Bounds on the spin states of a linear σ bridge between a t₂g¹ ion with an empty e_g orbital and an e_g² ion

The cluster has seven orbitals and five electrons, with model parameters in eV:
- ion A: orbitals xz, yz, xy and z² at ε = 0.4, with z² raised by 1; U = 5, J = 0.8
- ligand L: orbital z at ε = 0; no interaction
- ion B: orbitals z² and x²−y² at ε = −4.4; U = 5, J = 0.8
Each atom has Σ εᵢnᵢ + U Σ nᵢ↑nᵢ↓, plus Kanamori's (U − 5J/2)nᵢnⱼ − 2J Sᵢ·Sⱼ + J(c†ᵢ↑c†ᵢ↓cⱼ↓cⱼ↑ + h.c.) for each pair of its orbitals. The hopping −t Σσ (c†ᵢσ cⱼσ + h.c.) has t = 0.6 for A(z²)–L(z) and B(z²)–L(z).

E(S) is this finite model's lowest energy with total spin S, measured from −5.8 eV, the rounded minimum without hopping. Which spin is lowest, and how much of the Hilbert space does a proof need?

Bounds are rounded outwards (lower ones down, upper ones up, after a tiny safety margin that can shift even round values). Differences and percentages come from the printed numbers, and those marked ≤ are rounded up.

Write n(s) for an atom with n electrons and spin s. The atomic multiplets used below are
- A: 1(1/2) at 0.4; 2(1) at 4.4; 2(0) at 6; 3(1/2) at 12.319 and 14.881
- L: 0 for any filling
- B: 1(1/2) at −4.4; 2(1) at −6.2; 2(0) at −4.6; 3(1/2) at −2.2

Sort the states of spin S into classes by the multiplet on each atom. If a state's parts have lengths xₖ, then ⟨H⟩ ≥ Σ fₖxₖ² − 2Σ τₖₗxₖxₗ, where fₖ is class k's atomic energy and τₖₗ, for l < k, is the norm of the hopping between two classes. So this comparison matrix's lowest eigenvalue bounds E(S) from below. H also conserves the parity of the electron count in each of {A(z²), L(z), B(z²)}, A(xz), A(yz), A(xy) and B(x²−y²), so each parity sector can have its own matrix, and E(S) is at least the least of their bounds. Numerically a lowest state lies in (odd, even, even, odd, odd) for S = 1/2 and (odd, even, odd, even, odd) for S = 3/2. There the matrix has 24 classes for S = 1/2 and 15 classes for S = 3/2, of which the table lists the main ones.

class | A L B | f | τ to earlier rows, S = 1/2 | τ to earlier rows, S = 3/2 | x² at the bound, S = 3/2 | true weight
1 | 1(1/2) 2(0) 2(1) | 0 | – | – | 0.942 | 0.944
2 | 1(1/2) 2(0) 2(0) | 1.6 | – | no such state | – | –
3 | 1(1/2) 1(1/2) 3(1/2) | 4 | 0.600 to 1, 0.600 to 2 | 0.600 to 1 | 0.020 | 0.020
4 | 2(1) 1(1/2) 2(1) | 4 | 0.735 to 1 | 0.735 to 1 | 0.032 | 0.030
5 | 2(0) 1(1/2) 2(1) | 5.6 | 0.424 to 1 | 0.424 to 1 | 0.005 | 0.005
6 | 2(1) 1(1/2) 2(0) | 5.6 | 0.735 to 2 | – | 0.00001 | <10⁻⁵
7 | 2(1) 2(0) 1(1/2) | 5.8 | 0.735 to 4, 0.424 to 6 | 0.735 to 4, 0.424 to 6 | 0.0005 | 0.0002
8 | 2(0) 1(1/2) 2(0) | 7.2 | 0.424 to 2 | no such state | – | –
9 | 2(0) 2(0) 1(1/2) | 7.4 | 0.735 to 5, 0.424 to 8 | no such state | – | –
10 | 2(1) 0(0) 3(1/2) | 8 | 0.600 to 3, 0.735 to 4, 0.424 to 6 | 0.600 to 3, 0.735 to 4, 0.424 to 6 | 0.0007 | 0.0004
11 | 2(0) 0(0) 3(1/2) | 9.6 | 0.600 to 3, 0.735 to 5, 0.424 to 8 | no such state | – | –
12 | 3(1/2) 0(0) 2(1) | 11.919 | 0.379 to 4, 0.219 to 5 | 0.379 to 4, 0.219 to 5 | 0.00005 | 0.00005
13 | 3(1/2) 0(0) 2(1) | 14.481 | 0.630 to 4, 0.364 to 5 | 0.630 to 4, 0.364 to 5 | 0.00009 | 0.00009
14 | 3(1/2) 1(1/2) 1(1/2) | 16.281 | 0.514 to 7, 0.514 to 9, 0.600 to 13 | 0.514 to 7, 0.600 to 13 | <10⁻⁵ | <10⁻⁵
the rest | … | … | … | … | <0.0001 | <0.0001

With their entries unrounded, the whole matrices' lowest eigenvalues are at least −0.2600 and −0.2529. Next, keep all states below a cut in f. Alone they give an upper bound. Keeping their coupling to the rest, whose own block is replaced by floors from its comparison matrix, gives a lower bound. For S = 3/2 the cuts keep 3, 4, 57, 80 and 164 of 224 states. The last row is a verified diagonalization, and the others took 1.6 s in all.

method | E(1/2) | E(3/2)
classes by charge alone | ≥ −0.4203 | ≥ −0.3294
classes by multiplet | ≥ −0.2642 | ≥ −0.2530
classes by multiplet and parity | ≥ −0.2600 | ≥ −0.2529
cut at 1 eV | [−0.260, 0.001] | [−0.253, 0.001]
cut at 3 eV | [−0.260, 0.001] | [−0.253, 0.001]
cut at 6 eV | [−0.2479, −0.2432] | [−0.2494, −0.2440]
cut at 10 eV | [−0.2479, −0.2460] | [−0.2494, −0.2475]
cut at 16 eV | [−0.2479, −0.2478] | [−0.2494, −0.2493]
all states | [−0.24781, −0.24780] | [−0.24937, −0.24936]

For S = 3/2 the multiplet bound in the sector shown misses the last row's upper end by 0.00354 eV, or 1.4% of |E(3/2)|, which measures the gain from hopping. Making the true state's couplings between classes all negative changes nothing, so the slack comes from its parts not attaining the norms and floors. The ground state is a quartet, as the same diagonalization puts the spins not shown at or above 2.945 eV, and the doublet is 1.55 to 1.57 meV higher. Given its upper bound, the rows down to the cut at 6 eV already exclude the other spin shown. Comparing the bounds by multiplet and parity with each other would wrongly favour S = 1/2.

With every hopping scaled, the bound by multiplet and parity and a numerical eigenvector give these brackets.

factor | E(1/2) | E(3/2) | width/|E(3/2)|
0.25 | [−0.01609, −0.01603] | [−0.01606, −0.01603] | ≤0.19%
0.5 | [−0.06449, −0.06366] | [−0.06402, −0.06376] | 0.41%
1.5 | [−0.590, −0.535] | [−0.558, −0.542] | 3.0%
2 | [−1.051, −0.909] | [−0.966, −0.926] | 4.3%